An image state above a polarizable sheet in a pressing field

A sheet with screening length r₀ = 25 gives v = 0.25/z − 0.25∫₀^∞ e^(−t) dt/(z + 12.5t). In atomic units H = −½ d²/dz² + V on the continuum z > 0, with a hard wall at 0 and V = −v + 0.0001z. Enclose E, the second level.

Bounds are rounded outwards (lower ones down, upper ones up), and coefficients so as to raise the parabola. Gaps and percentages come from the printed numbers.

Near 0, v ≈ 0.25/z − 0.02 ln(7.018/z), and far out v ≈ 3.125/z² − 78.125/z³. Since V ≥ −0.25/z, the Coulomb level with one node, n = 2, gives E ≥ −0.25²/(2·2²) = −1/128. V is concave in z², so it lies below the parabola 0.00031 + 0.000001553z² that touches at z = 45. Its frequency is ω = √0.000003106, so E ≤ 0.00031 + 3.5ω ≤ 0.006479.

Some values, each from the unrounded v:
z | z·v | V | parabola
0.9 | 0.209 | −0.232 | 3.11e-4
3 | 0.168 | −0.0557 | 3.24e-4
7 | 0.129 | −0.0178 | 3.86e-4
10 | 0.112 | −0.0102 | 4.65e-4
20 | 0.0790 | −0.00195 | 9.31e-4
30 | 0.0619 | 9.37e-4 | 0.00171
40 | 0.0511 | 0.00272 | 0.00279
70 | 0.0339 | 0.00652 | 0.00792
100 | 0.0254 | 0.00975 | 0.0158

Temple's E ≥ ⟨H⟩ − variance/(ρ − ⟨H⟩) needs a floor ρ under all but two levels. Counting nodes in a staircase below V gives ρ = 0.00656.

Lehmann's and Ritz's bounds from z (1 + (α − 0.25)z)exp(−αz), with a geometric sequence of α chosen afresh in each row. The moments (uncertified) are Ritz's, and the variance is that of the mixture with the highest Temple bound. Gaps are relative to the last ⟨v⟩.
functions | first α | ratio | ⟨z⟩ | ⟨v⟩ | variance | lower | upper | gap/⟨v⟩ | seconds, given the α
2 | 0.076 | 3 | 35.4 | 0.00468 | 3.2e-6 | 0.00223 | 0.00322 | 0.19 | 0.01
3 | 0.11 | 1.5 | 30.1 | 0.00518 | 6.3e-7 | 0.00278 | 0.00296 | 0.035 | 0.01
4 | 0.1 | 1.5 | 30.6 | 0.00508 | 2.3e-7 | 0.002897 | 0.002960 | 0.012 | 0.1
6 | 0.1 | 1.5 | 30.5 | 0.00510 | 9.1e-8 | 0.002941 | 0.002958 | 0.0033 | 0.02
9 | 0.1 | 1.3 | 30.0 | 0.00513 | 4.2e-9 | 0.0029447 | 0.0029460 | 2.5e-4 | 0.03
13 | 0.09 | 1.3 | 30.0 | 0.00513 | 4.0e-10 | 0.00294580 | 0.00294591 | 2.1e-5 | 0.03
18 | 0.05 | 1.3 | 30.0 | 0.00513 | 3.5e-11 | 0.0029458863 | 0.0029458954 | 1.8e-6 | 0.08

So 0.0029458863 ≤ E ≤ 0.0029458954. Half of the variance comes from z < 2.3 with two functions, and from z < 0.16 with 18. Relative to ⟨v⟩, the earlier lower bound falls short of the best upper one by 210% (Coulomb).

Varying r₀:
r₀ | parabola | lower | upper
8.75 | 0.007053 | 0.0047300 | 0.0047309
17.5 | 0.006721 | 0.0036260 | 0.0036264
25 | 0.006479 | 0.0029458 | 0.0029459
35 | 0.006196 | 0.0022329 | 0.0022331
70 | 0.005467 | 0.0006209 | 0.0006213